The order of the levels of a donor with a Gaussian central cell

In the continuum in three dimensions, H = −½∇² + V(r) in atomic units, with V(r) = −1/r − 2e^(−0.25r²). A level's label starts with its number of radial nodes plus ℓ + 1. In what order do the lowest levels come, and how short a proof does each step have?

Bounds are rounded outwards (lower ones down, upper ones up), and each staircase's heights away from the curve that it bounds, sometimes with an extra margin. Gaps between levels come from the printed numbers.

At a fixed energy ε, w = √r times the radial function obeys w″ = Qw in the variable ln r, with Q = (ℓ + ½)² + 2r²(V − ε). By Sturm's theorem its zeros count the sector's levels below ε, and raising Q can only remove zeros. So a staircase above Q can prove that one level is below ε, and a staircase below Q that the next is above. The table lists consecutive levels from a validated integration, with the running number of states, not counting spin. It then gives the gap to the next level, between the middles of their intervals and relative to the lower one's binding energy, a separating ε, and the fewest steps found for the two staircases, with at most 60 each and round radii.

level | E between | states | gap | ε | steps
1s | −1.926 and −1.925 | 1 | 62% | −1.1 | 5 + 3
2p | −0.7241 and −0.7240 | 4 | 42% | −0.6 | 14 + 14
2s | −0.4187 and −0.4186 | 5 | 73% | −0.2 | 11 + 5
3d | −0.1119 and −0.1118 | 10 | 9.1% | – | none found
3p | −0.10169 and −0.10168 | 13 | 7.0% | – | none found
3s | −0.09454 and −0.09453 | 14 | 50% | −0.07 | 12 + 6
4p | −0.04762 and −0.04761 | 17 | 2.7% | – | none found
4d | −0.046333 and −0.046332 | 22 | 2.0% | – | none found
4s | −0.045387 and −0.045386 | 23 | – | – | –

Three of these pairs of staircases are written out below. On a step of height ±k², let a be k times its length in ln r. Then y = w′/w becomes k(y + k tanh a)/(k + y tanh a) for +k², and k(y − k tan a)/(k + y tan a) for −k². A finite first step starts w at y = k, and the last step adds a zero if it's entered with y < −k. A wall is an infinitely high step, which starts w at zero or ends the count. Each row gives the radius where a step ends, its height (proved in interval arithmetic), a, the new y and the zeros so far. The proof itself uses unrounded a and y.

For 2p < −0.6, Q = 2.25 − 2r + 1.2r² − 4r²e^(−0.25r²), and a staircase above Q must give at least one zero:
r | height | a | y | zeros
0.38 | 2.26 | – | 1.503 | 0
0.58 | 1.11 | 0.4455 | 1.217 | 0
0.74 | 0.26 | 0.1242 | 0.9887 | 0
0.9 | −0.48 | 0.1356 | 0.7484 | 0
1.05 | −1.22 | 0.1703 | 0.5003 | 0
1.2 | −1.87 | 0.1826 | 0.2321 | 0
1.4 | −2.44 | 0.2408 | −0.1462 | 0
1.95 | −2.96 | 0.5701 | −1.321 | 0
2.25 | −1.88 | 0.1962 | −1.971 | 0
2.55 | −0.16 | 0.05007 | −2.644 | 0
2.95 | 2.85 | 0.2460 | −3.595 | 0
3.6 | 8.58 | 0.5833 | −5.783 | 0
5.6 | 28.64 | 2.365 | 8.516 | 1
∞ | wall | – | – | 1

For 2s > −0.6, Q = 0.25 − 2r + 1.2r² − 4r²e^(−0.25r²), and a staircase below Q must give at most one zero:
r | height | a | y | zeros
0.051 | 0.14 | – | 0.3742 | 0
0.115 | −0.02 | 0.1150 | 0.2741 | 0
0.19 | −0.23 | 0.2408 | 0.1371 | 0
0.27 | −0.49 | 0.2460 | −0.03686 | 0
0.35 | −0.78 | 0.2292 | −0.2453 | 0
0.44 | −1.14 | 0.2443 | −0.5426 | 0
0.55 | −1.61 | 0.2831 | −1.041 | 0
0.67 | −2.16 | 0.2901 | −1.877 | 0
0.84 | −2.95 | 0.3884 | −4.666 | 0
2.25 | −5.3 | 2.268 | −0.5612 | 1
2.65 | −3.89 | 0.3227 | −1.349 | 1
3.1 | −1.48 | 0.1908 | −2.016 | 1
3.8 | 2.1 | 0.2950 | −2.663 | 1
∞ | 8.41 | – | k ≈ 2.900 | 1

For 2s < −0.2, Q = 0.25 − 2r + 0.4r² − 4r²e^(−0.25r²), and a staircase above Q must give at least two zeros:
r | height | a | y | zeros
0.15 | 0.26 | – | 0.5099 | 0
0.28 | −0.13 | 0.2250 | 0.3228 | 0
0.4 | −0.58 | 0.2716 | 0.09904 | 0
0.55 | −1.1 | 0.3340 | −0.2565 | 0
0.74 | −1.85 | 0.4036 | −0.9107 | 0
1.55 | −2.92 | 1.263 | 9.271 | 1
2.65 | −7.09 | 1.428 | −0.3668 | 1
3.4 | −4.49 | 0.5281 | −1.783 | 1
4.7 | −0.66 | 0.2630 | −4.894 | 1
8.5 | 12.16 | 2.066 | 4.224 | 2
∞ | wall | – | – | 2

For 3d > −0.2, Q = 6.25 − 2r + 0.4r² − 4r²e^(−0.25r²), and a staircase below Q must give no zeros:
r | height | a | y | zeros
0.97 | 1.71 | – | 1.308 | 0
1.4 | −0.57 | 0.2770 | 0.7323 | 0
3.1 | −2.05 | 1.138 | −1.124 | 0
4.2 | 0.41 | 0.1945 | −1.509 | 0
∞ | 4.04 | – | k ≈ 2.010 | 0

For 3s < −0.07, Q = 0.25 − 2r + 0.14r² − 4r²e^(−0.25r²), and a staircase above Q must give at least three zeros:
r | height | a | y | zeros
0.17 | 0.26 | – | 0.5099 | 0
0.31 | −0.2 | 0.2687 | 0.2944 | 0
0.44 | −0.73 | 0.2992 | 0.02784 | 0
0.59 | −1.34 | 0.3396 | −0.3779 | 0
0.77 | −2.15 | 0.3904 | −1.098 | 0
1.7 | −3.25 | 1.428 | 4.217 | 1
2.95 | −8.35 | 1.593 | −2.074 | 1
9.2 | −6.3 | 2.855 | −1.073 | 2
11.5 | −4.23 | 0.4589 | −2.814 | 2
14.5 | 0.69 | 0.1925 | −7.471 | 2
22.5 | 26.13 | 2.246 | 5.761 | 3
∞ | wall | – | – | 3

For 4p > −0.07, Q = 2.25 − 2r + 0.14r² − 4r²e^(−0.25r²), and a staircase below Q must give at most two zeros:
r | height | a | y | zeros
0.48 | 0.45 | – | 0.6708 | 0
0.79 | −1.38 | 0.5853 | −0.07818 | 0
1.15 | −3.67 | 0.7193 | −1.821 | 0
3.8 | −7.26 | 3.220 | −2.149 | 1
15 | −4.9 | 3.039 | −1.748 | 2
∞ | 3.74 | – | k ≈ 1.934 | 2